Ground-state bootstrap of an anharmonic well in a magnetic field

A spinless particle of unit mass and charge moves in ℝ², with ħ = 1, in a uniform field B = 1 across the plane. H = ½(p − A)² + V, with A = ½B(−y, x) and
  V = 3(x² + y²) − 0.25(x² + y²)² + 2x²y² + 0.1(x² + y²)³ + 0.25x².
Bound the ground energy E₀ on both sides.

Bounds, including those on V and trial energies, are rounded outwards (lower ones down, upper ones up). Widths and growth factors come from the printed numbers.

Expanded,
  H = 0.5p_x² + 0.5p_y² − 0.5xp_y + 0.5yp_x + 0.1x⁶ + 0.3x⁴y² + 0.3x²y⁴ + 0.1y⁶ − 0.25x⁴ + 1.5x²y² − 0.25y⁴ + 3.375x² + 3.125y².
Means are averaged over the symmetries (x, y) → (−x, −y); y → −y with complex conjugation. The equations of motion are
  i[H, x] = p_x + 0.5y
  i[H, y] = p_y − 0.5x
  i[H, p_x] = 0.5p_y − 0.6x⁵ − 1.2x³y² − 0.6xy⁴ + x³ − 3xy² − 6.75x
  i[H, p_y] = −0.5p_x − 0.6x⁴y − 1.2x²y³ − 0.6y⁵ − 3x²y + y³ − 6.25y
and stationarity gives
  O = xy: ⟨xp_y⟩ + ⟨yp_x⟩ − 0.5⟨x²⟩ + 0.5⟨y²⟩ = 0
  O = xp_x: ⟨p_x²⟩ + 0.5⟨xp_y⟩ + 0.5⟨yp_x⟩ − 0.6⟨x⁶⟩ − 1.2⟨x⁴y²⟩ − 0.6⟨x²y⁴⟩ + ⟨x⁴⟩ − 3⟨x²y²⟩ − 6.75⟨x²⟩ = 0
  O = yp_y: ⟨p_y²⟩ − 0.5⟨xp_y⟩ − 0.5⟨yp_x⟩ − 0.6⟨x⁴y²⟩ − 1.2⟨x²y⁴⟩ − 0.6⟨y⁶⟩ − 3⟨x²y²⟩ + ⟨y⁴⟩ − 6.25⟨y²⟩ = 0
No operator lowers the ground energy, so ⟨O†[H, O]⟩ ≥ 0:
  O = x − iy: −⟨xp_y⟩ + ⟨yp_x⟩ + 0.5⟨x²⟩ + 0.5⟨y²⟩ + 1 ≥ 0
  O = p_x + ip_y: −0.5⟨p_x²⟩ − 0.5⟨p_y²⟩ + 0.6⟨x⁵p_y⟩ − 0.6⟨x⁴yp_x⟩ + 1.2⟨x³y²p_y⟩ − 1.2⟨x²y³p_x⟩ + 0.6⟨xy⁴p_y⟩ − 0.6⟨y⁵p_x⟩ − ⟨x³p_y⟩ − 3⟨x²yp_x⟩ + 3⟨xy²p_y⟩ + ⟨y³p_x⟩ + 6.75⟨xp_y⟩ − 6.25⟨yp_x⟩ + 1.8⟨x⁴⟩ + 3.6⟨x²y²⟩ + 1.8⟨y⁴⟩ + 6.5 ≥ 0
  O = p_x − ip_y: 0.5⟨p_x²⟩ + 0.5⟨p_y²⟩ − 0.6⟨x⁵p_y⟩ + 0.6⟨x⁴yp_x⟩ − 1.2⟨x³y²p_y⟩ + 1.2⟨x²y³p_x⟩ − 0.6⟨xy⁴p_y⟩ + 0.6⟨y⁵p_x⟩ + ⟨x³p_y⟩ + 3⟨x²yp_x⟩ − 3⟨xy²p_y⟩ − ⟨y³p_x⟩ − 6.75⟨xp_y⟩ + 6.25⟨yp_x⟩ + 1.8⟨x⁴⟩ + 3.6⟨x²y²⟩ + 1.8⟨y⁴⟩ + 6.5 ≥ 0
  O = p_x − ix: −⟨p_x²⟩ + 0.5⟨xp_y⟩ − 0.5⟨yp_x⟩ − 0.6⟨x⁶⟩ − 1.2⟨x⁴y²⟩ − 0.6⟨x²y⁴⟩ + 2.5⟨x⁴⟩ − 1.2⟨x²y²⟩ + 0.3⟨y⁴⟩ − 8.25⟨x²⟩ + 1.5⟨y²⟩ + 3.875 ≥ 0
  O = p_y − iy: −⟨p_y²⟩ + 0.5⟨xp_y⟩ − 0.5⟨yp_x⟩ − 0.6⟨x⁴y²⟩ − 1.2⟨x²y⁴⟩ − 0.6⟨y⁶⟩ + 0.3⟨x⁴⟩ − 1.2⟨x²y²⟩ + 2.5⟨y⁴⟩ + 1.5⟨x²⟩ − 7.75⟨y²⟩ + 3.625 ≥ 0
Products of x and p are Weyl-ordered.

The lowest Landau level and V ≥ −0.001, which a sum of squares proves, give E₀ ≥ 0.499. With mixed moments, H equals 2.569 + v†Gv, where the positive pivots of G's Gaussian elimination show that it is a sum of squares:
  v = (p_y, ip_x, iy³, xy², ix²y, x³, iy, x), G = [0.5, −0.0958, 0.02124, 0, −0.1702, 0, −1.26, −0.25; −0.0958, 0.5, 0, 0.1699, 0, −0.02148, 0.25, 1.309; 0.02124, 0, 0.1, 0.00144, 0.0634, −0.00018, −0.125, 0; 0, 0.1699, 0.00144, 0.1732, −0.0115, 0.05806, 0.0031, 0.3862; −0.1702, 0, 0.0634, −0.0115, 0.18388, 0.00146, 0.3638, −0.0002; 0, −0.02148, −0.00018, 0.05806, 0.00146, 0.1, −0.0004, −0.125; −1.26, 0.25, −0.125, 0.0031, 0.3638, −0.0004, 3.23118, 0.653; −0.25, 1.309, 0, 0.3862, −0.0002, −0.125, 0.653, 3.48076], pivots ≈ 0.50, 0.48, 0.099, 0.11, 0.073, 0.061, 0.0017, 0.0034
So E₀ ≥ 2.569.

By themselves, squares O†O with O above weight 3 add nothing, since their leading terms can't cancel. They count in the rows that impose both ⟨O†O⟩ ≥ 0 and ⟨O†[H, O]⟩ ≥ 0. The weights are 1 for x and y and 3 for each momentum. The table has the least and greatest ⟨H⟩ that the constraints allow, for all O up to a weight, from exactly checked semidefinite duals. The width between them is relative to E₀ − min V ≈ 2.58.

constraints | free moments | lower | upper | width | seconds
squares only | 17 | 2.5711 | none | — | 0.03
both, weight 3 | 17 | 2.5711 | 2.627 | 0.022 | 0.07
both, weight 4 | 30 | 2.5799 | 2.5837 | 0.0015 | 0.1
both, weight 5 | 46 | 2.5810727 | 2.581160 | 3.4×10⁻⁵ | 0.4
both, weight 6 | 63 | 2.58107868 | 2.58107937 | 2.7×10⁻⁷ | 0.8

A trial state with 46 oscillator states a mode gives E₀ ≤ 2.58107887. With constraints left out at weight 4, each bound's distance from the opposite end of the best interval, [2.58107868, 2.58107887], grows by the factor in brackets:

restriction | lower | upper
momenta appear in no product | 2.5711 (×8.5) | 2.624 (×16)
no O above weight 3 mixes variables | 2.5722 (×7.5) | 2.612 (×12)
⟨O†[H, O]⟩ ≥ 0 only to weight 3, stationarity kept | 2.5711 (×8.5) | 2.5906 (×3.6)
⟨O†O⟩ only to weight 3 | 2.5711 (×8.5) | 2.627 (×18)

With ⟨H⟩ at most the trial state's energy, the constraints bound other means, beside uncertified values.

mean of | certified at weight 4 | an optimum with squares only
L = xp_y − yp_x | [−0.00013, 0.00085] | 0.00025
x² + y² | [0.3787, 0.3800] | 0.38
x² − y² | [−0.00781, −0.00700] | −0.0077
(x² + y²)² | [0.2835, 0.2911] | 0.29

The trial states (x + iy)ᵐ exp(−(x² + y²)/4v) have energies
  m = 0: 0.25/v + 6.5v + 4.8v³ ≤ 2.584 at v = 0.19
  m = 1: 0.5/v − 0.5 + 13v + 19.2v³ ≤ 4.730 at v = 0.18
At B = 0, weight 4 and a trial state put the ground energy in [2.5321, 2.5334], so the diamagnetic shift is in [0.04767, 0.04898]. In other fields, at weight 4:

B | E₀ | ⟨xp_y − yp_x⟩
0.5 | [2.5441, 2.5480] | [−0.0005, 0.0011]
1.5 | [2.6386, 2.6421] | [−0.0001, 0.0017]
2 | [2.7187, 2.7220] | [0.0001, 0.0019]